Density-matrix bounds for singlet dichlorocarbene (CCl₂) as its C–Cl bonds stretch, (8e, 7o)

The model geometry, chosen for the singlet, is C2v, with these bond lengths in Å: each C–Cl 1.72. Angle: Cl1–C–Cl2 109°. From there C–Cl1 and C–Cl2 are set to r = 1.5, 1.72, 2.1, 2.5, 2.9, 3.4 and 4.3 Å, the pieces moving rigidly. At each point H is the Coulomb Hamiltonian of 8 electrons in the 7 natural orbitals of a ¹A₁ CASSCF/cc-pVDZ solution, with 16 inner orbitals (8 a₁, 1 a₂, 1 b₁, 6 b₂) kept full. This finite model is defined by its integrals in double precision, and its lower bounds say nothing about the continuum.

Orbitals at 1.72 Å (C2v labels; main atomic weights):
1 (a₂): nonbonding π; Cl 3p 100%
2 (b₁): π(C–Cl); Cl 3p 79%, C 2p 20%
3 (b₂): σ(C–Cl); Cl 3p 66%, C 2p 32%
4 (a₁): σ(C–Cl); Cl 3p 55%, C 2p 40%
5 (a₁): σ*(C–Cl); Cl 3p 39%, C 2p 33%
6 (b₁): π*(C–Cl); C 2p 72%, Cl 3p 19%
7 (b₂): σ*(C–Cl); C 2p 52%, Cl 3p 31%, non-valence 10%

E(r) is H's lowest singlet eigenvalue, in millihartree (mEh) from −956.760 hartree. The correlation energy will mean its depth below the restricted Hartree–Fock solution of H that is reached from Φ, the closed-shell determinant of these orbitals with most weight in that state. How do the lower bounds hold up along this path, and do MP2 or coupled cluster fall below them?

Energy bounds are rounded outwards (lower ones down, upper ones up), and MP2, CCSD and CCSD(T) energies towards E. The bounds' gaps, and the percentages that follow, come from the printed numbers.

⟨H⟩ is linear in the one- and two-electron density matrices (the moments), so its minimum under conditions that every state obeys is a lower bound, here certified in interval arithmetic. The minimizing moments are called the optimum. With annihilators a, occupations n = a†a and their total N, ⟨B†B⟩ ≥ 0 for any linear combination B of monomials aa (D), a†a† (Q) or a†a (G). For aaa (T1) or a†aa (T2), the three-electron terms cancel in ⟨B†B + BB†⟩ ≥ 0. The moments are spin-invariant, and obey the sum rules ⟨X(N − 8)⟩ = ⟨XS_z⟩ = 0 for X = 1 or a†a.

Full CI gives the trial state Ψ (¹A₁), which is numerically exact, so the gaps below are the lower bounds' own slack.
r | natural occupations | weight of Φ | correlation energy | E ≤
1.5 Å | 1.99 1.98 1.98 1.98 0.03 0.02 0.02 | 0.97 | 59.0 | 11.319
1.72 Å | 1.99 1.98 1.97 1.97 0.04 0.04 0.03 | 0.95 | 69.7 | −71.347
2.1 Å | 1.98 1.96 1.92 1.90 0.10 0.08 0.06 | 0.88 | 97.6 | −18.064
2.5 Å | 1.95 1.93 1.79 1.75 0.25 0.22 0.12 | 0.73 | 143 | 64.829
2.9 Å | 1.92 1.90 1.56 1.50 0.50 0.44 0.17 | 0.50 | 206 | 114.889
3.4 Å | 1.91 1.90 1.28 1.24 0.77 0.71 0.19 | 0.23 | 272 | 136.385
4.3 Å | 1.98 1.98 1.06 1.05 0.95 0.93 0.04 | 0.15 | 312 | 142.363

Lower bounds, with each gap as a share of the correlation energy:
r | DQ | DQG | DQG+T1 | DQG+T1+T2
1.5 Å | −201 (360%) | 5.93 (9.1%) | 10.043 (2.2%) | 11.147 (0.29%)
1.72 Å | −328 (368%) | −76.26 (7.0%) | −73.011 (2.4%) | −71.636 (0.41%)
2.1 Å | −396 (387%) | −23.47 (5.5%) | −21.23 (3.2%) | −18.672 (0.62%)
2.5 Å | −499 (394%) | 57.43 (5.2%) | 59.51 (3.7%) | 63.675 (0.81%)
2.9 Å | −599 (347%) | 107.12 (3.8%) | 109.21 (2.8%) | 113.305 (0.77%)
3.4 Å | −691 (304%) | 132.57 (1.4%) | 133.74 (0.97%) | 135.473 (0.34%)
4.3 Å | −798 (301%) | 142.079 (0.091%) | 142.197 (0.053%) | 142.333 (0.0096%)
mean seconds | 0.03 | 0.06 | 0.1 | 0.6

Next is the DQG optimum, uncertified. An eigenvalue is the least value of a condition's mean square over B with coefficients of norm 1 (– if above −10⁻⁵). At 3.4 Å and 4.3 Å another singlet is so close that the optimum may resemble a mixture of states.
r | DQG gap | largest difference from Ψ's occupations | T1 eigenvalue | T2 eigenvalue | gap closed by T1
1.5 Å | 5.389 | 0.0047 | −0.0031 | −0.0055 | 76%
1.72 Å | 4.913 | 0.0053 | −0.0049 | −0.0077 | 66%
2.1 Å | 5.406 | 0.011 | −0.0078 | −0.012 | 41%
2.5 Å | 7.399 | 0.022 | −0.019 | −0.029 | 28%
2.9 Å | 7.769 | 0.031 | −0.036 | −0.054 | 27%
3.4 Å | 3.815 | 0.069 | −0.062 | −0.095 | 31%
4.3 Å | 0.284 | 0.029 | −0.070 | −0.11 | 42%

At 1.72 Å, Ψ has the leading weights |2222000⟩ 0.950, |2211101⟩ 0.0091, |2121110⟩ 0.0069 (digits are occupations of that point's natural orbitals, in order). The DQG optimum violates T1, for example on orbitals 3 [σ(C–Cl)] and 5, 7 [σ*(C–Cl)]. For B = a₇↑a₅↑a₃↑ (braces are anticommutators), {B†, B} = n₃↑n₅↑n₇↑ + (1−n₃↑)(1−n₅↑)(1−n₇↑) = 1 − n₃↑ − n₅↑ − n₇↑ + n₃↑n₅↑ + n₃↑n₇↑ + n₅↑n₇↑ has the mean 0.0002 in Ψ, but −0.0016 in that optimum. Alone, this inequality gives E ≥ −76.11, closing 3.1% of the gap.

That optimum also violates T2, for example on orbitals 3, 4 [σ(C–Cl)] and 5, 7 [σ*(C–Cl)]. Take B₁ = a†₇↓a₅↓a₅↑ and B₂ = a†₃↓a₅↑a₄↓.
rounded mean of | Ψ | DQG
{B₁†, B₁} = n₅↑n₅↓(1−n₇↓) + (1−n₅↑)(1−n₅↓)n₇↓ = n₇↓ + n₅↑n₅↓ − n₅↑n₇↓ − n₅↓n₇↓ | 0.0173 | 0.0174
{B₂†, B₂} = (1−n₃↓)n₄↓n₅↑ + n₃↓(1−n₄↓)(1−n₅↑) | 0.0135 | 0.0051
{B₁†, B₂} = −[n₅↑ + (1−n₅↑)]a†₃↓a†₅↓a₇↓a₄↓ = −a†₃↓a†₅↓a₇↓a₄↓ | −0.0111 | −0.0116
In the last column the cross term's size exceeds the Cauchy–Schwarz limit √(0.0174×0.0051) = 0.0094. For B = B₁ + 2B₂, ⟨B†B + BB†⟩ = 0.0174 + 4×0.0051 − 4×0.0116 = −0.0086, against 0.0269 in Ψ. Alone, this 2×2 block gives E ≥ −76.22, closing 0.8% of the gap.

At 2.9 Å, where the DQG gap is largest in mEh, Ψ has the leading weights |2222000⟩ 0.498, |2211110⟩ 0.123, |2220200⟩ 0.081. The DQG optimum violates T1, for example on orbitals 3, 4 [σ(C–Cl)] and 5, 6 [σ*(C–Cl)]. Take B₁ = a₅↓a₅↑a₃↑ and B₂ = a₆↑a₅↓a₄↑.
rounded mean of | Ψ | DQG
{B₁†, B₁} = n₃↑n₅↑n₅↓ + (1−n₃↑)(1−n₅↑)(1−n₅↓) = 1 − n₃↑ − n₅↑ − n₅↓ + n₃↑n₅↑ + n₃↑n₅↓ + n₅↑n₅↓ | 0.166 | 0.192
{B₂†, B₂} = n₄↑n₅↓n₆↑ + (1−n₄↑)(1−n₅↓)(1−n₆↑) | 0.070 | 0.054
{B₁†, B₂} = −[n₅↓ + (1−n₅↓)]a†₃↑a†₅↑a₆↑a₄↑ = −a†₃↑a†₅↑a₆↑a₄↑ | −0.102 | −0.120
In the last column the cross term's size exceeds the Cauchy–Schwarz limit √(0.192×0.054) = 0.102. For B = B₁ + 2B₂, ⟨B†B + BB†⟩ = 0.192 + 4×0.054 − 4×0.120 = −0.072, against 0.038 in Ψ. Alone, this 2×2 block gives E ≥ 107.31, closing 2.4% of the gap.

That optimum also violates T2, for example on orbitals 3, 4 [σ(C–Cl)] and 5, 6 [σ*(C–Cl)]. Take B₁ = a†₃↓a₆↑a₃↑ and B₂ = a†₃↓a₅↑a₄↑.
rounded mean of | Ψ | DQG
{B₁†, B₁} = n₃↑(1−n₃↓)n₆↑ + (1−n₃↑)n₃↓(1−n₆↑) = n₃↓ − n₃↑n₃↓ + n₃↑n₆↑ − n₃↓n₆↑ | 0.102 | 0.084
{B₂†, B₂} = (1−n₃↓)n₄↑n₅↑ + n₃↓(1−n₄↑)(1−n₅↑) | 0.036 | −0.005
{B₁†, B₂} = [(1−n₃↓) + n₃↓]a†₃↑a†₆↑a₅↑a₄↑ = a†₃↑a†₆↑a₅↑a₄↑ | 0.051 | 0.038
The last column's −0.005 for B₂ is already impossible, and the cross term makes it worse. For B = B₁ − 2B₂, ⟨B†B + BB†⟩ = 0.084 − 4×0.005 − 4×0.038 = −0.088, against 0.042 in Ψ. Alone, this 2×2 block gives E ≥ 107.24, closing 1.5% of the gap.

At 4.3 Å, Ψ has the leading weights |2211110⟩ 0.253, |2222000⟩ 0.152, |2220200⟩ 0.133. The DQG optimum violates T1, for example on orbitals 3 [σ(C–Cl)] and 5, 6 [σ*(C–Cl)]. Take B₁ = a₅↓a₅↑a₃↑ and B₂ = a₆↓a₆↑a₃↑.
rounded mean of | Ψ | DQG
{B₁†, B₁} = n₃↑n₅↑n₅↓ + (1−n₃↑)(1−n₅↑)(1−n₅↓) = 1 − n₃↑ − n₅↑ − n₅↓ + n₃↑n₅↑ + n₃↑n₅↓ + n₅↑n₅↓ | 0.303 | 0.240
{B₂†, B₂} = n₃↑n₆↑n₆↓ + (1−n₃↑)(1−n₆↑)(1−n₆↓) | 0.006 | −0.001
{B₁†, B₂} = [n₃↑ + (1−n₃↑)]a†₅↑a†₅↓a₆↓a₆↑ = a†₅↑a†₅↓a₆↓a₆↑ | 0.003 | 0.097
The last column's −0.001 for B₂ is already impossible, and the cross term makes it worse. For B = B₁ − 2B₂, ⟨B†B + BB†⟩ = 0.240 − 4×0.001 − 4×0.097 = −0.152, against 0.315 in Ψ. Alone, this 2×2 block, the better of two tried, gives E ≥ 142.096, closing 6.0% of the gap.

MP2, CCSD (iterated from the CISD amplitudes) and CCSD(T) are floating-point values for the same H, on the restricted Hartree–Fock solution that Φ relaxes to. A value below a lower bound is marked with the first rung that shows it. A – means that the method was not run, the reference being too poor, or did not converge. A ? means that the printed bounds do not decide. Unmarked values lie above E.
r | HOMO–LUMO gap (hartree) | MP2 | CCSD | CCSD(T)
1.5 Å | 0.65 | 21.2 | 12.27 | 11.55
1.72 Å | 0.59 | −57.9 | −69.2 | −70.86
2.1 Å | 0.47 | 9.9 | −10.7 | −15.5
2.5 Å | 0.38 | 117.3 | 76.6 | 71.7
2.9 Å | 0.28 | 189.7 | 114.51 ? | 112.1 < DQG+T1+T2
3.4 Å | 0.13 | 263.9 | 110.1 < DQG | 101.4 < DQG
4.3 Å | 0.08 | 168.7 | – | –
CCSD(T) is below this H's exact energy at 2.9 Å and 3.4 Å, at 3.4 Å by at least 135.473 − 101.4 = 34.073 mEh (13% of the correlation energy). CCSD is below this H's exact energy at 3.4 Å, by at least 135.473 − 110.1 = 25.373 mEh (9.3% of the correlation energy).

One point's lower bound and another's upper bound enclose E(4.3 Å) − E(1.72 Å), which the trial energies put at 213.71.
conditions | at least | at most | width over that
DQG | 142.079 − (−71.347) = 213.426 | 142.363 − (−76.26) = 218.623 | 2.4%
DQG+T1 | 142.197 − (−71.347) = 213.544 | 142.363 − (−73.011) = 215.374 | 0.86%
DQG+T1+T2 | 142.333 − (−71.347) = 213.68 | 142.363 − (−71.636) = 213.999 | 0.15%
DQG proves that 1.72 Å is the lowest of these points in this orbital space, whereas DQ cannot rule out 1.5 Å, 2.1 Å, 2.5 Å, 2.9 Å, 3.4 Å or 4.3 Å.